Grand potential of free fermions on the bilayer kagome lattice at T = 1/4

The infinite bilayer kagome lattice has sites A to F in each cell (r₁,r₂). The bonds are A–B, A–C, A–C(−1,0), A–E, A–E(0,−1), B–D, B–D(−1,0), B–F, B–F(0,−1), C–D, C–E, C–E(1,−1), D–F, D–F(1,−1), E–F and their translates, where a bare letter means cell 0. Spinless fermions hop with the one-particle matrix h, whose elements are −1 on every bond, at zero chemical potential. With Boltzmann's constant 1, bound W = −T ln 2 − Ω, where Ω is the grand potential per site.

Bounds are rounded outwards (lower ones down, upper ones up), and the gaps between them come from the printed numbers.

Over h's eigenvalues ε, Ω = ⟨ε⟩/2 − T⟨ln 2cosh(ε/2T)⟩. So W is the mean of g(x) = (1/4) ln cosh(2√x) over the spectrum of x = h². As a sum of T ln(1 + x/ν²) over Matsubara frequencies ν, g has derivatives of alternating sign. The largest absolute row sum of h is 5, so x ≤ 25.

Summing the squares in a row of hᵏ gives the diagonal of h²ᵏ.
h²: 5×1² = 5; h⁴: 5² + 4×2² + 12×1² = 53; h⁶: 13² + 4×10² + 4² + 12×3² + 10×2² + 12×1² = 745.

For k = 0, 1, …, the moments mₖ = ⟨xᵏ⟩ begin 1, 5, 53, 745, 12469, 234505, 4744209, 100359061. The means of (25 − x)xᵏ begin 20, 72, 580, 6156, 77220, 1118416.

A Gauss, Radau or Lobatto rule replaces the spectrum by a few weighted nodes with the same moments up to order K, fixing none, one or both ends of x's range as nodes. The others are the roots of a polynomial that is orthogonal under the weight which vanishes at those ends. The rule integrates a Hermite interpolant of g, whose remainder has one sign, so rules with a node at 0 give lower bounds and the others upper bounds.
K = 1: Lobatto gives (4/5) g(0) + (1/5) g(25), so W ≥ 0.465.
   Gauss gives g(5), so W ≤ 0.945.
K = 2: Radau gives (28/53) g(0) + (25/53) g(53/5), so W ≥ 0.686.
   Radau gives (100/107) g(18/5) + (7/107) g(25) ≈ 0.724788 + 0.152215, so W ≤ 0.878.
K = 3: Lobatto gives 0.4425 g(0) + 0.5275 g(145/18) + (229/7625) g(25) ≈ 0 + 0.657 + 0.070, so W ≥ 0.727.
   Gauss, from the roots of 7x² − 120x + 229, gives 0.7797 g((60 − √1997)/7) + 0.2203 g((60 + √1997)/7) ≈ 0.442 + 0.388, so W ≤ 0.830.
K = 4: Radau, from the roots of 229x² − 5715x + 26458, gives 0.3787 g(0) + 0.5278 g(6.140) + 0.09349 g(18.82) ≈ 0 + 0.562 + 0.187, so W ≥ 0.749.
   Radau, from the roots of 401x² − 5085x + 6677, gives 0.6655 g(1.488) + 0.3153 g(11.19) + 0.01924 g(25) ≈ 0.292 + 0.473 + 0.045, so W ≤ 0.810.
K = 5: Lobatto, from the roots of 6677x² − 124335x + 430704, gives 0.3283 g(0) + 0.4858 g(4.601) + 0.1715 g(14.02) + 0.01439 g(25) ≈ 0 + 0.437 + 0.291 + 0.033, so W ≥ 0.761.
   Gauss, from the roots of 501x³ − 15793x² + 114282x − 107626, gives 0.5885 g(1.104) + 0.3630 g(9.142) + 0.04847 g(21.28) ≈ 0.2094 + 0.4859 + 0.1034, so W ≤ 0.799.
K = 6: Radau, from the roots of 538130x³ − 19033147x² + 174403755x − 354729494, gives 0.2553 g(0) + 0.42712 g(2.8477) + 0.2791 g(10.52) + 0.03851 g(22.00) ≈ 0 + 0.286 + 0.404 + 0.084, so W ≥ 0.774.
   Radau, from the roots of 883655x³ − 24231182x² + 155610405x − 129482189, gives 0.5580 g(0.9748) + 0.36766 g(8.2697) + 0.06503 g(18.18) + 0.009342 g(25) ≈ 0.1814 + 0.4649 + 0.1274 + 0.0217, so W ≤ 0.796.

Gaps are relative to the last row's midpoint, W ≈ 0.789, and some odd K are skipped.
K | W ≥ | W ≤ | gap/W
6 | 0.774 | 0.796 | 2.8%
7 | 0.780 | 0.794 | 1.8%
8 | 0.7844 | 0.7922 | 0.99%
10 | 0.7870 | 0.7905 | 0.44%
12 | 0.7882 | 0.7898 | 0.20%
14 | 0.78859 | 0.78929 | 0.089%
16 | 0.78876 | 0.78909 | 0.042%
18 | 0.78883 | 0.78900 | 0.022%
20 | 0.788873 | 0.788950 | 0.0098%
These rules and 20 exact moments took 0.4 s. The high-temperature series begins 5/2 − 53/3 + 2384/9 − 1695784/315 ≈ −5134, with growing terms. At K = 8, knowing only x ≤ 50 gives W ≤ 0.7931, and having no ceiling W ≤ 0.7935, which multiply the gap by 1.1 and 1.2.

Now reverse the hopping's sign on the C–E(1,−1) bonds.
At A, h²: 5×1² = 5; h⁴: 5² + 4×2² + 12×1² = 53; h⁶: 13² + 4×10² + 8×3² + 16×1² = 657.
At B, h²: 5×1² = 5; h⁴: 5² + 4×2² + 12×1² = 53; h⁶: 13² + 4×10² + 4² + 8×3² + 10×2² + 16×1² = 713.
At C and E, h²: 5×1² = 5; h⁴: 5² + 3×2² + 12×1² = 49; h⁶: 11² + 3×10² + 8² + 8×3² + 16×1² = 573.
At D and F, h²: 5×1² = 5; h⁴: 5² + 3×2² + 12×1² = 49; h⁶: 11² + 3×10² + 8² + 4² + 8×3² + 10×2² + 16×1² = 629.
The moments become 1, 5, 151/3, 629, 8805, 133085, …, first differing at m₂. With the same K for both models, it takes K = 11 to prove that this raises Ω, by W ≤ 0.7874 against the old bound, W ≥ 0.7877.